³²P in the d5/2–s1/2–d3/2 shell model with a Gaussian force, spin 2

³²P is modelled as seven protons and nine neutrons outside an inert ¹⁶O core, in the finite basis of the orbits 0d5/2, 1s1/2 and 0d3/2 at ε = 0, 0.9 and 5.1 MeV. They interact only through the force v exp(−r₁₂²/b²), for oscillator orbitals of length b, with v = −36, −24, 0 and 0 MeV in triplet-even, singlet-even, triplet-odd and singlet-odd states. Bound E, the lowest of the 3,312 levels with spin I = 2.

Bounds are rounded outwards (lower ones down, upper ones up). Gaps come from the printed numbers, and each set of other percentages is rounded to sum to 100%, counting any unlisted rest.

Diagonal elements of the interaction V, in MeV:
d5/2–d5/2, J = 0…5: −1.98, −1.74, −0.71, −1.44, −0.38, −2.82
d5/2–s1/2, J = 2, 3: −1.11, −2.78 (T = 0) and −1.11, 0 (T = 1)
d5/2–d3/2, J = 1…4: −3.80, −2.22, −1.25, −2.82 (T = 0) and 0, −0.36, 0, −1.51 (T = 1)
s1/2–s1/2, J = 0, 1: −1.95, −2.93
s1/2–d3/2, J = 1, 2: −2.78, −1.67 (T = 0) and 0, −0.74 (T = 1)
d3/2–d3/2, J = 0…3: −1.32, −1.64, −0.42, −2.36
Between J = 0 pairs in d5/2, s1/2, d3/2, V ≈ [−1.98, −0.64, −1.62; −0.64, −1.95, −0.52; −1.62, −0.52, −1.32].

Average over all determinants of protons (d5/2)⁶ (s1/2)¹, neutrons (d5/2)⁶ (s1/2)² (d3/2)¹. Pair counts times means of the unrounded V, isospin 0 then 1, are 21·(−2.2068) + 45·(−0.5953) for d5/2–d5/2, 9·(−2.0849) + 27·(−0.4633) for d5/2–s1/2, 3·(−2.3607) + 9·(−0.6386) for d5/2–d3/2, 1.5·(−2.9295) + 1.5·(−1.9530) for s1/2–s1/2 and 0.5·(−2.0849) + 2.5·(−0.4633) for s1/2–d3/2. With Σε = 7.8, this centroid, taken without regard to spin, is −118.96.

H is the sum over 120 pairs of V + (ε₁ + ε₂)/15, whose lowest eigenvalues, with their (J, T), are at least −5.313 (1, 0), −3.726 (3, 0), −3.524 (2, 0), −3.481 (0, 1), −3.390 (1, 0), −2.823 (5, 0) and −2.483 (4, 0). So E ≥ 120·(−5.313) ≥ −637.56. By Yang's bound one pair state holds at most 16·10/(2·24) = 10/3 pairs, so filling the multiplets gives E ≥ 10·(−5.313) + (70/3)·(−3.726) + (50/3)·(−3.524) + 10·(−3.481) + 10·(−3.390) + (110/3)·(−2.823) + (40/3)·(−2.483) ≥ −404.13.

Minimizing ⟨H⟩ over two-body density matrices that obey necessary conditions gives a lower bound. Coupled to good angular momentum, the matrix has 63 entries, with ⟨I²⟩ = 6 (which fixes the spin only on average) and ⟨T²⟩ ≥ 2. D, Q and G require ⟨O†O⟩ ≥ 0 for O = aa, a†a† and a†a, and T1 and T2 require ⟨O†O + OO†⟩ ≥ 0 for a†a†a† and a†a†a, in blocks labelled by the rank and isospin of O. Where a row's optimum clearly violates a block not yet imposed, one is named. The last row gives up isospin averaging, to fix exactly Z = 7 valence protons.
conditions | blocks, largest size | E ≥ | gap | violated eigenvalue | time
D | 10, 5 | −364.59 | 5805% | G(2, 0): −6.3 | 30 ms
DQ | 20, 5 | −166.28 | 1038% | G(1, 0): −1.2 | 50 ms
DG | 22, 8 | −132.25 | 219% | Q(3, 0): −0.19 | 70 ms
DQG | 32, 8 | −129.00 | 141% | T2(3/2, 1/2): −0.14 | 80 ms
+T1 | 45, 22 | −128.87 | 138% | T2(3/2, 1/2): −0.094 | 0.2 s
+T2 | 60, 66 | −127.34 | 101% | – | 0.9 s
+sharp Z | 64, 130 | −125.78 | 64% | – | 11 s
From above, diagonalization (17,411 states, 8 s) gives −123.12. So −125.78 ≤ E ≤ −123.12 MeV, with the lower bound from the +sharp Z row, whose own certificate isn't printed. Gaps to that upper bound are shares of 4.16 MeV, the trial state's gain below the centroid.

In the trial state, the DQG certificate's squares make up its gap of 5.88 MeV (G 83%, Q 17%). Of its 12 G blocks, these matter most. Listed, from unrounded values, are the lowest eigenvalue at the DQ optimum, the MeV lost if the block is dropped, its squares' value in the trial state, and the main transitions in its leading square.
block | eigenvalue | loss | value | transitions
(1, 0) | −1.19 | 8.6 | 0.41 | 60% d3/2→d5/2, 12% d5/2→d5/2, 12% d3/2→d3/2
(1, 1) | −0.43 | 4.1 | 2.09 | 49% d3/2→d5/2, 21% d5/2→d5/2, 15% s1/2→s1/2
(2, 0) | −1.15 | 1.4 | 0.66 | 48% d3/2→s1/2, 30% d3/2→d5/2, 6% d3/2→d3/2
(2, 1) | −0.38 | 1.2 | 0.66 | 28% d3/2→s1/2, 23% d3/2→d5/2, 19% s1/2→d5/2
(3, 0) | −0.79 | 1.1 | 1.01 | 51% d3/2→d5/2, 30% d3/2→d3/2, 9% d5/2→d5/2
(4, 0) | 0.07 | 0.0075 | 0.05 | 83% d3/2→d5/2, 16% d5/2→d3/2

The orbits' occupations (uncertified), and the number of pairs in the fullest J = 0 isotriplet:
optimum | d5/2 | s1/2 | d3/2 | pairs
DQ | 8.61 | 2.99 | 4.40 | 7.26
DQG | 10.02 | 3.45 | 2.54 | 3.01
+T1 | 9.94 | 3.45 | 2.61 | 2.94
+T2 | 10.22 | 3.50 | 2.28 | 2.88
diagonalization | 10.88 | 3.50 | 1.62 | 2.58

With ⟨H⟩ ≤ −123.11 (just above the upper bound) added, the last rung proves that the lowest state has, on average, 8.74 to 11.60 nucleons in d5/2, 2.06 to 4.00 in s1/2 and 1.16 to 3.91 in d3/2. So d5/2 holds at least 0.40 fewer than the 12 of simple filling.